Covering a molecule with small reduced density matrices: 8 electrons in 7 orbitals of thioformaldehyde with its C–H4 bond stretched to 1.45 Å

Thioformaldehyde (CH₂S, SMILES C=S), with its C–H4 bond stretched from 1.08 to 1.45 Å. It lies in the xy plane. Bond lengths in Å: C–S 1.60. We keep 8 electrons in 7 localized RHF/def2-SVP orbitals, and freeze the other 16. Filled in the mean field: 1 = σ(C–S), 2 = σ(C–H4), 3 = πz(C–S), 4 = px(S). Empty: 5 = πz*(C–S), 6 = σ*(C–H4), 7 = σ*(C–S).

H = Σ h_pq E_pq + ½ Σ (pq|rs)(E_pq E_rs − δ_qr E_ps), where E_pq = a_p†a_q + b_p†b_q, and a and b annihilate up and down electrons. Our bounds are for this finite model, defined by these rounded integrals, with h_pq = h_qp, (pq|rs) = (qp|rs) = (rs|pq) and all others zero. Repulsion integrals under 12 were replaced by their mean field. All energies are in millihartree.
h11 = −3971, h22 = −2979, h33 = −3027, h44 = −2817, h55 = −2879, h66 = −2497, h77 = −2798, h12 = −110, h14 = −28, h16 = −41, h17 = −123, h24 = −136, h26 = −414, h27 = −100, h35 = −142, h46 = −31, h67 = −48
(11|11) = 700, (11|22) = 369, (11|33) = 462, (11|44) = 410, (11|55) = 460, (11|66) = 384, (11|77) = 568, (22|22) = 588, (22|33) = 307, (22|44) = 237, (22|55) = 367, (22|66) = 556, (22|77) = 345, (33|33) = 409, (33|44) = 366, (33|55) = 406, (33|66) = 311, (33|77) = 423, (44|44) = 466, (44|55) = 339, (44|66) = 244, (44|77) = 400, (55|55) = 453, (55|66) = 373, (55|77) = 438, (66|66) = 569, (66|77) = 360, (77|77) = 522
(12|12) = 15, (13|13) = 54, (14|14) = 29, (15|15) = 22, (16|16) = 17, (17|17) = 120, (25|25) = 22, (26|26) = 157, (27|27) = 15, (34|34) = 17, (35|35) = 120, (37|37) = 25, (46|46) = 14, (47|47) = 24, (56|56) = 18, (57|57) = 31, (67|67) = 19
(11|16) = −13, (11|17) = 57, (11|24) = 29, (11|26) = 108, (11|27) = 23, (11|35) = 45, (22|12) = 25, (22|14) = 15, (22|16) = 27, (22|17) = 82, (22|35) = 102, (22|46) = 45, (33|24) = 15, (33|26) = 70, (33|27) = 14, (44|17) = −59, (44|26) = 37, (44|27) = 19, (44|35) = −68, (44|46) = −36, (55|17) = 54, (55|24) = 15, (55|26) = 101, (55|35) = 57, (66|12) = 18, (66|16) = 21, (66|17) = 89, (66|35) = 101, (66|46) = 46, (77|17) = 39, (77|24) = 21, (77|26) = 100, (77|27) = 16, (77|35) = 23
(12|14) = 12, (12|16) = 14, (12|17) = 12, (12|67) = 12, (13|15) = 14, (13|25) = 14, (13|57) = 36, (14|47) = −21, (15|37) = 19, (15|57) = 13, (16|67) = 15, (17|26) = 43, (17|35) = 91, (17|46) = 25, (23|25) = 15, (23|56) = 12, (24|26) = 22, (25|56) = 18, (26|35) = 43, (27|67) = 14, (34|45) = −12, (35|46) = 28

We want to raise a lower bound on the energy E of the lowest singlet by treating small clusters of orbitals exactly. Which clusters should they be, and how much does it matter that they agree where they overlap? The variational 2-RDM (two-electron reduced density matrix) lower bound, or bootstrap, is a semidefinite program. Its unknowns are the one- and two-body moments (expectation values), and it minimizes ⟨H⟩ under conditions that the true state meets. The moments that it finds, the minimizer, need not be those of any state. They can be taken real, and averaged over spin rotations and the changes of orbitals' signs that leave H unchanged. We start with the sum rules ⟨N⟩ = 8, ⟨E_pq N⟩ = 8⟨E_pq⟩ and ⟨S²⟩ = 0, and with ⟨O†O⟩ ≥ 0 for every O that removes two electrons (the P condition), adds two (Q) or moves one (G). At each step we try several further conditions, and keep the cheapest that gains at least nine tenths as much as the best.

For orbital 1, say, α1 = a1†a1, β1 = b1†b1, α1′ = 1 − α1, n1 = E11, m1 = 2 − n1, S1 is its spin, and z1, s1 and d1 project on zero, single and double occupation. A configuration lists the number of electrons in each orbital. The upper bound comes from a truncated configuration-interaction (CI) trial state, here multireference CISD (up to two electrons moved from 2222000 or 2202200), at −15131.828. Its main configurations, with their weights rounded down, are 2222000 92.0%, 2202200 3.6%, 2022020 1.8%, 1212101 0.84%, 2212100 0.28%, 2112110 0.26%. We build several such states with the help of full CI, which is affordable here, and pick one with a small error. Full CI also guides the search, by showing how much is left to gain. Numbers are computed in floating point unless they are called proved. Proved bounds are rounded outwards. Unproved energies and gains can be off by 1 in their last digit, as we round them so that they add up. Working uses the printed numbers, an expectation value given without working uses the unrounded moments, and a 0 may be a small number rounded.

Step 1. P, Q and G give −15140.159, which leaves a gap of 8.331. We show a few of the moments, rounded, in units of 10⁻⁴. We mostly pick ones that differ a lot from the trial state's, or that a test below depends on.
moment | meaning | trial state | minimizer
d7 | σ*(C–S) doubly occupied | 35 | 64
m4 | holes in px(S) | 38 | 177
n5 | electrons in πz*(C–S) | 929 | 1209
S3·S7 | spin correlation of πz(C–S) and σ*(C–S) | 21 | 39
S5·S7 | spin correlation of πz*(C–S) and σ*(C–S) | −38 | −68
E62² | a pair from σ(C–H4) to σ*(C–H4) | −2753 | −2945
E51E73 | electrons from σ(C–S) to πz*(C–S) and from πz(C–S) to σ*(C–S) | 102 | −162
Against the trial state, the minimizer changes the terms of H that move no electrons by +14.61. Among the others, it saves most on moving a pair from σ(C–H4) to σ*(C–H4) (−3.01), then two electrons from σ(C–S) and πz(C–S) to πz*(C–S) and σ*(C–S) (−2.90), then a pair from πz(C–S) to πz*(C–S) (−2.55).
With K = n5 + n6 + n7 electrons excited, ⟨K(K − 1)⟩/⟨K⟩ would be 1 for double excitations alone. It is 1.06 in the trial state and 1.57 in the minimizer, whose excitations come in larger bunches.

Erdahl's T1 condition is ⟨O†O + OO†⟩ ≥ 0 for any sum O of products of three annihilators. The three-body terms cancel. T2 is like T1, but for products of a creator followed by two annihilators. The negative eigenvalues of the whole T1 matrix, over spin orbitals, add up to −1979 in those units, with most weight on products of the orbitals 236 (11%), 256 (9%), 126 (7%) and 157 (5%). Those of T2 add up to −10465, led by 5†26 (5%), 3†26 (4%), 6†56 (2%) and 6†26 (2%).

To find the numbered tests, we scan thousands of simple inequalities at the minimizer, and pick a few that it breaks, favouring short ones with a large estimated gain.

(1) The spin of σ*(C–S) can't pair fully with σ(C–S) and πz*(C–S) at once. They have spin j ≤ 1, and its product with a spin ½ is at least −(j + 1)/2. So S7·(S1 + S5) ≥ −s7.
⟨s7 + S1·S7 + S5·S7⟩ = 106 + (−67) + (−68) = −29, which is impossible. The trial state gives 6.9.

(2) The spin of πz(C–S) can couple to σ*(C–S) only while that holds one electron, and S3·S7 is −¾ in a singlet and ¼ in a triplet. So S3·S7 ≤ ¼ s7.
⟨¼ s7 − S3·S7⟩ = ¼(106) − 39 = −12.5, which is impossible. The trial state gives 5.8.

We can ask that a few orbitals have a positive reduced density matrix, with only the electron numbers and spins that the other orbitals can complete. Its higher moments are new unknowns, shared with any other condition on those orbitals.
A condition's cost is its number of Lagrange multipliers: one for an equation or inequality, and r(r + 1)/2 for each spin block with r rows, which makes 3724 for P, Q and G. Its least eigenvalue is that of its matrix at the current minimizer, in the moments' units, with a row for each distinct product of operators. Its gain is the rise in the bound when we add it and solve again. A density matrix has a row for each allowed state. Higher moments are chosen to make the least eigenvalue as large as possible, even where kept conditions share them.
We rank the small sets of orbitals by an estimate of their gain, and try the leading ones and a few others. Once we have kept two sets of four orbitals, we rank only sets of three, and try a set of four only if a test points to it or it was a runner-up in the last step.
condition | cost | least eigenvalue | gain
density matrix of {3,7} | 15 | −6.0 | 0.049
density matrix of {1,5,7} | 105 | −1.5 | 0.517
density matrix of {2,3,4} | 105 | −0.95 | 0.033
density matrix of {2,4,6} | 105 | −2.3 | 0.716
density matrix of {2,5,6} | 105 | −3.2 | 0.777
density matrix of {2,3,4,6} | 902 | −1.2 | 1.863
density matrix of {2,3,5,6} | 902 | −1.7 | 1.548
We keep the density matrix of {2,3,4,6}, and the gap falls to 6.468.

T2′ extends T2 by letting each of its two squares add its own single annihilators, on any of the same orbitals, to O. Braces limit O to some orbitals. Doublet or quartet limits O to that spin. An independent density matrix keeps its higher moments to itself, which matters only if it has two or more orbitals in common with another. Three-positivity is ⟨O†O⟩ ≥ 0 for every O with terms of degree one and three, with the three-body moments as new unknowns.
How much of that density matrix was needed? Each of these follows from it, and is tried in its place.
condition | cost | least eigenvalue | gain | part of its gain
T1 on {2,3,4,6} | 220 | −31 | 0.747 | 40%
quartet T2 on {2,3,4,6} | 300 | −39 | 0.908 | 49%
density matrices of {2,3,4}, {2,3,6}, {2,4,6} and {3,4,6} | 420 | −3.5 | 1.369 | 73%
independent density matrices of {2,3,4}, {2,3,6}, {2,4,6} and {3,4,6} | 420 | – | 1.233 | 66%
T2′ on {2,3,4,6} | 2928 | −49 | 1.276 | 68%
T1 on {2,3,4,6} plus T2′ on {2,3,4,6} | 3148 | – | 1.291 | 69%
three-positivity on {2,3,4,6} | 5732 | −44 | 1.709 | 92%

Step 2.
moment | meaning | trial state | minimizer
d7 | σ*(C–S) doubly occupied | 35 | 61
m4 | holes in px(S) | 38 | 121
n5 | electrons in πz*(C–S) | 929 | 1127
S5·S7 | spin correlation of πz*(C–S) and σ*(C–S) | −38 | −68
E51E73 | electrons from σ(C–S) to πz*(C–S) and from πz(C–S) to σ*(C–S) | 102 | −127
⟨K(K − 1)⟩/⟨K⟩ is 1.45, against 1.06 in the trial state.

(3) This tests the spins and occupations of σ(C–S), πz*(C–S) and σ*(C–S) with the T2 operators u = b7†a5a7, v = b1†a1a5 and w = b7†a3a7, writing (u,v) for ⟨u†v + vu†⟩.
(u,u) = ⟨α5α7β7′ + α5′α7′β7⟩ = ⟨½ n7 − d7 + ⅔ S5·S7⟩ = ½(218) − 61 + ⅔(−68) ≈ 2.7
(v,v) = ⟨α1β1′α5 + α1′β1α5′⟩ = ⟨½ m1 − z1 + ⅔ S1·S5⟩ = ½(211) − 49 + ⅔(42) = 84.5
(w,w) = ⟨α3α7β7′ + α3′α7′β7⟩ = ⟨½ n7 − d7 + ⅔ S3·S7⟩ = ½(218) − 61 + ⅔(35) ≈ 71
(u,v) = ⟨a1†b7†b1a7⟩ = ⟨−⅔ S1·S7⟩ = −⅔(−67) ≈ 45
(u,w) = ⟨a5†a3α7 − a5†a3β7⟩ = ⟨−⅙ E53n7 − ⅓ E73E57⟩ = −⅙(−13) − ⅓(33) ≈ −8.8
(v,w) = 0
For O = 6u − 3v + w, (O,O) = 36(2.7) + 9(84.5) + 71 − 36(45) + 12(−8.8) − 6(0) ≈ −797, which is impossible. The trial state gives 145.

(4) W = 2 S1·S7 + S5·S7 vanishes unless σ*(C–S) has an unpaired electron. If only orbital 1 has one too, W ≥ −3/2, and if only 5 has, W ≥ −¾. If both have, W is ¾ in the quartet and −¾ ± ½√3 in the doublets. So, rounding down, W ≥ −(13/8) s7.
⟨(13/8) s7 + 2 S1·S7 + S5·S7⟩ = (13/8)(97) + 2(−67) + (−68) ≈ −44, which is impossible. The trial state gives 11.8.

condition | cost | least eigenvalue | gain if independent | gain
density matrix of {1,2,7} | 105 | −1.7 | – | 0.231
density matrix of {1,4,7} | 105 | −1.1 | – | 0.195
density matrix of {1,5,7} | 105 | −1.9 | – | 0.542
density matrix of {2,5,6} | 105 | −1.5 | 0.060 | 0.098
density matrix of {2,5,7} | 105 | −1.3 | – | 0.024
density matrix of {1,2,5,7} | 902 | −0.77 | – | 1.056
density matrix of {1,3,5,7} | 902 | −0.85 | – | 1.115
We keep the density matrix of {1,3,5,7}, and the gap falls to 5.353.

Step 3.
moment | meaning | trial state | minimizer
m4 | holes in px(S) | 38 | 101
m1n6 | holes in σ(C–S) times electrons in σ*(C–H4) | 22 | 152
m2n5 | holes in σ(C–H4) times electrons in πz*(C–S) | 82 | 241
E62² | a pair from σ(C–H4) to σ*(C–H4) | −2753 | −2947
E71E53 | electrons from σ(C–S) to σ*(C–S) and from πz(C–S) to πz*(C–S) | −1606 | −1765
⟨K(K − 1)⟩/⟨K⟩ is 1.33, against 1.06 in the trial state.

The negative eigenvalues of T1 add up to −974, led by 236 (12%), 256 (9%), 126 (7%) and 457 (7%). Those of T2 add up to −4369, led by 5†26 (4%), 2†25 (3%), 7†26 (3%) and 2†26 (3%).

condition | cost | least eigenvalue | gain if independent | gain
density matrix of {1,2,7} | 105 | −0.94 | 0.059 | 0.281
density matrix of {1,6,7} | 105 | −0.82 | 0.036 | 0.159
density matrix of {2,3,5} | 105 | −1.2 | 0.011 | 0.013
density matrix of {3,6,7} | 105 | 0.30 | 0.000 | 0.000
density matrix of {1,2,5,7} | 902 | −0.39 | 0.337 | 0.608
We keep the density matrix of {1,2,5,7}, and the gap falls to 4.745.

Step 4.
moment | meaning | trial state | minimizer
m4 | holes in px(S) | 38 | 92
z2 | σ(C–H4) empty | 202 | 237
n6n7 | electrons in σ*(C–H4) times electrons in σ*(C–S) | 19 | 142
E32E65 | electrons from σ(C–H4) to πz(C–S) and from πz*(C–S) to σ*(C–H4) | −271 | −450
E71E53 | electrons from σ(C–S) to σ*(C–S) and from πz(C–S) to πz*(C–S) | −1606 | −1770
Against the trial state, the minimizer changes the terms of H that move no electrons by +11.12. Among the others, it saves most on moving two electrons from σ(C–S) and πz(C–S) to πz*(C–S) and σ*(C–S) (−2.91), then a pair from σ(C–H4) to σ*(C–H4) (−2.89), then two electrons from πz(C–S) and px(S) to πz*(C–S) and σ*(C–H4) (−1.48).
⟨K(K − 1)⟩/⟨K⟩ is 1.28, against 1.06 in the trial state.

(5) This tests the amplitude for moving two electrons from σ(C–H4) and πz*(C–S) to πz(C–S) and σ*(C–H4) with the T2 operators u = b2†a2a6, v = b6†a2a6 and w = b3†a2a5.
(u,u) = ⟨α2β2′α6 + α2′β2α6′⟩ = ⟨½ m2 − z2 + ⅔ S2·S6⟩ = ½(525) − 237 + ⅔(−27) = 7.5
(v,v) = ⟨α2α6β6′ + α2′α6′β6⟩ = ⟨½ n6 − d6 + ⅔ S2·S6⟩ = ½(558) − 237 + ⅔(−27) = 24
(w,w) = ⟨α2β3′α5 + α2′β3α5′⟩ = ⟨½ m2 − ¼ m2m3 − ¼ m2n5 + ¼ m3n5 + ⅓ S2·S3 + ⅓ S2·S5 + ⅓ S3·S5⟩ = ½(525) − ¼(137) − ¼(185) + ¼(1812) + ⅓(−10) + ⅓(8) + ⅓(−106) = 599
(u,v) = ⟨b6†b2α2′ − b6†b2α6⟩ = ⟨−½ E62n6 + ½ E62m2⟩ = −½(33) + ½(21) = −6
(u,w) = ⟨−a6†b3†b2a5⟩ = ⟨−⅓ E32E65 − ⅙ E62E35⟩ = −⅓(−450) − ⅙(407) ≈ 82
(v,w) = ⟨−a5†b6†b3a6⟩ = ⟨−⅙ E53n6 − ⅓ E63E56⟩ = −⅙(−53) − ⅓(43) = −5.5
For O = 9u + 2v − w, (O,O) = 81(7.5) + 4(24) + 599 + 36(−6) − 18(82) − 4(−5.5) = −367.5, which is impossible. The trial state gives 404.

condition | cost | least eigenvalue | gain if independent | gain
density matrix of {1,2,6} | 105 | −0.77 | 0.062 | 0.118
density matrix of {1,6,7} | 105 | −0.27 | 0.006 | 0.043
density matrix of {2,3,5} | 105 | −0.64 | 0.006 | 0.023
density matrix of {2,3,7} | 105 | 0.25 | 0.000 | 0.008
density matrix of {2,5,6} | 105 | −0.51 | 0.031 | 0.081
density matrix of {2,3,5,6} | 902 | −0.94 | 0.390 | 0.475
We keep the density matrix of {2,3,5,6}, and the gap falls to 4.270.

In one more step we solve with 4 conditions, but the one that we would keep narrows the gap by only 3%. We stop without it.

These four additions cost 3608. Leaving out each addition in turn would lose 0.621, 0.713, 0.605 and 0.475. For comparison, P, Q and G would leave 5.552 with the density matrices of all triples at a cost of 3675, or 3.858 with all of T1 at a cost of 6958, or 1.702 with all of T2′ at a cost of 74781.

For the conditions that we kept, the Lagrange multipliers write H as a constant plus terms with nonnegative expectation values (a sum-of-squares certificate, too long to print). Rounding them and the trial state, checking in exact arithmetic and rounding the result outwards proves −15136.099 ≤ E ≤ −15131.827.
Evaluating the certificate in the trial state shows where the remaining gap is, rounded so as to add up: 0.295 in P, 0.541 in Q, 2.641 in G, 0.246 in the density matrix of {2,3,4,6}, 0.239 in the density matrix of {1,3,5,7}, 0.157 in the density matrix of {1,2,5,7} and 0.151 in the density matrix of {2,3,5,6}. Full CI gives −15133.246, so 1.418 of the gap is the trial state's own error.